The order of the low levels of He₄⁶⁺ (60° rhombus, R = 0.8 bohr)

Two electrons move in the continuum around fixed nuclei: He(1), He(2), He(3) and He(4) go round a rhombus of side R, whose angle at He(1) is 60°, where R = 0.8. In atomic units Ĥ = h₁ + h₂ + 1/r₁₂, with h = −∇²/2 − 2/r_He(1) − 2/r_He(2) − 2/r_He(3) − 2/r_He(4). Energies omit the nuclear repulsion, 5·4/0.8 + 4/1.3856 ≈ 27.887. The point group is D2h, with He(1) at (0.69, 0, 0), He(2) at (0, 0.40, 0), He(3) at (−0.69, 0, 0) and He(4) at (0, −0.40, 0). Levels are numbered 1¹Ag, 2¹Ag, … in each sector. How much of their order can be proved?

Bounds are rounded outwards (lower ones down, upper ones up). Gaps come from the printed numbers.

The states of h below −1.44 are counted by the eigenvalues above 1 of its Birman–Schwinger kernel. Expanding that in 2024 Sturmians, with a bound on the rest, shows that eigenvalue number 31 is at most 0.972, so there are only 30: 8×ag + 5×b₃u + 5×b₂u + 5×b₁u + 2×b₁g + 2×b₂g + 2×b₃g + au. Gaussian orbitals |i⟩ approximate those, and 3×ag + 2×b₃u + b₁g + b₂g + b₃g + b₂u more allow for correlation. Bounds on their residuals prove h ≥ Σ eᵢ|i⟩⟨i| − 1.44(1 − P), where P projects on all 39. These are the main ones used below, with their radius about the centre of charge, their mean inverse distance from each kind of centre (which shows where they sit) and their e:

orbital | √⟨r²⟩ | ⟨1/r_He(1)⟩ | ⟨1/r_He(2)⟩ | e
1ag | 0.623 | 1.47 | 1.96 | −10.312
1b₃u | 0.885 | 1.75 | 1.22 | −7.286
1b₂u | 0.847 | 1.08 | 1.80 | −6.611
1b₁u | 1.04 | 0.98 | 1.12 | −5.302
2ag | 1.2 | 1.28 | 1.18 | −4.821
3ag | 1.4 | 0.90 | 0.88 | −4.014
1b₁g | 1.4 | 0.85 | 0.85 | −3.573
1b₂g | 1.5 | 0.81 | 0.76 | −3.388
2b₃u | 1.9 | 0.73 | 0.64 | −3.179

Without repulsion a configuration has its bare energy, the sum of its e. A state with an electron outside P is only known to lie above −10.312 − 1.44 = −11.752, a ceiling on every bound from these orbitals. Bazley's projection restores part of the repulsion: by Cauchy–Schwarz, 1/r₁₂ is at least the operator that is (Q r₁₂ Q)⁻¹ on a set Q of configurations and 0 elsewhere, so that replacement lowers every level. Here Q holds all 1521 products, and the true Ĥ in the same space gives upper bounds (27 s). Each gap is relative to the level's distance below the one-electron ion at −10.311.

level | leading configuration (uncertified) | its bare energy | lower | upper | gap
1¹Ag | (1ag)² 99% | −10.312 − 10.312 = −20.624 | −19.183 | −19.095 | 1.0%
1³B₃u | 1ag 1b₃u over 99% | −10.312 − 7.286 = −17.598 | −16.643 | −16.625 | 0.29%
1¹B₃u | 1ag 1b₃u 98% | −10.312 − 7.286 = −17.598 | −16.223 | −16.129 | 1.6%
1³B₂u | 1ag 1b₂u over 99% | −10.312 − 6.611 = −16.923 | −15.926 | −15.901 | 0.45%
1¹B₂u | 1ag 1b₂u 97% | −10.312 − 6.611 = −16.923 | −15.527 | −15.414 | 2.2%
1³B₁u | 1ag 1b₁u 99% | −10.312 − 5.302 = −15.614 | −14.715 | −14.673 | 0.96%
1¹B₁u | 1ag 1b₁u 97% | −10.312 − 5.302 = −15.614 | −14.557 | −14.451 | 2.6%
1³Ag | 1ag 2ag 97% | −10.312 − 4.821 = −15.133 | −14.261 | −14.237 | 0.61%
2¹Ag | 1ag 2ag 86% | −10.312 − 4.821 = −15.133 | −14.157 | −14.098 | 1.6%
3¹Ag | 1ag 3ag 75% | −10.312 − 4.014 = −14.326 | −13.598 | −13.570 | 0.86%
2³Ag | 1ag 3ag 97% | −10.312 − 4.014 = −14.326 | −13.574 | −13.547 | 0.83%
4¹Ag | (1b₃u)² 66% | −7.286 − 7.286 = −14.572 | −13.304 | −13.190 | 4.0%
1¹B₁g | 1ag 1b₁g 73% | −10.312 − 3.573 = −13.885 | −13.193 | −13.178 | 0.52%
1³B₁g | 1ag 1b₁g 97% | −10.312 − 3.573 = −13.885 | −13.140 | −13.115 | 0.89%
1³B₂g | 1ag 1b₂g 98% | −10.312 − 3.388 = −13.700 | −12.998 | −12.970 | 1.1%
1¹B₂g | 1ag 1b₂g 96% | −10.312 − 3.388 = −13.700 | −12.989 | −12.956 | 1.2%
2³B₁g | 1b₃u 1b₂u 99% | −7.286 − 6.611 = −13.897 | −12.943 | −12.917 | 1.0%
2³B₃u | 1ag 2b₃u 98% | −10.312 − 3.179 = −13.491 | −12.906 | −12.894 | 0.46%

The same calculation puts every other level at −12.867 or above, so exactly 9·1 + 9·3 = 36 states lie lower, counting each level's spin and spatial degeneracy. The proved order is 1¹Ag < 1³B₃u < 1¹B₃u < 1³B₂u < 1¹B₂u < 1³B₁u < 1¹B₁u < 1³Ag < 2¹Ag < {3¹Ag, 2³Ag} < {4¹Ag, 1¹B₁g} < 1³B₁g < {1³B₂g, 1¹B₂g} < 2³B₁g < 2³B₃u, with overlapping enclosures in braces. Repulsion puts 2³Ag below 4¹Ag, although 1ag 3ag starts 0.246 above (1b₃u)².

Separate Temple–Lehmann bounds with correlated Gaussians narrow 1¹Ag to [−19.1024820, −19.1024320], 1³B₃u to [−16.6268494, −16.6267763], 1¹B₃u to [−16.137399, −16.137287], 2¹Ag to [−14.1066, −14.1048], 3¹Ag to [−13.5771, −13.5742] and 4¹Ag to [−13.2128, −13.2048]. That sharpens the order to 1¹Ag < 1³B₃u < 1¹B₃u < 1³B₂u < 1¹B₂u < 1³B₁u < 1¹B₁u < 1³Ag < 2¹Ag < 3¹Ag < 2³Ag < 4¹Ag < 1¹B₁g < 1³B₁g < {1³B₂g, 1¹B₂g} < 2³B₁g < 2³B₃u.

Where one configuration makes up at least half of both a triplet and a singlet of the same symmetry, the best of these enclosures test Hund's rule. The means are those of the pure configuration in each spin:

configuration | levels | ⟨r₁₂⟩ | ⟨1/r₁₂⟩ | singlet − triplet | lower level
1ag 1b₃u | 1³B₃u, 1¹B₃u | 1.16, 0.839 | 0.989, 1.55 | [0.4893773, 0.4895624] | triplet
1ag 1b₂u | 1³B₂u, 1¹B₂u | 1.10, 0.828 | 1.04, 1.61 | [0.374, 0.512] | triplet
1ag 1b₁u | 1³B₁u, 1¹B₁u | 1.21, 1.05 | 0.962, 1.23 | [0.116, 0.264] | triplet
1ag 2ag | 1³Ag, 2¹Ag | 1.26, 1.21 | 0.928, 1.20 | [0.1304, 0.1562] | triplet
1ag 3ag | 2³Ag, 3¹Ag | 1.48, 1.45 | 0.793, 0.905 | [−0.0301, −0.0002] | singlet
1ag 1b₁g | 1³B₁g, 1¹B₁g | 1.47, 1.45 | 0.801, 0.871 | [−0.078, −0.038] | singlet
1ag 1b₂g | 1³B₂g, 1¹B₂g | 1.54, 1.53 | 0.760, 0.806 | [−0.019, 0.042] | undecided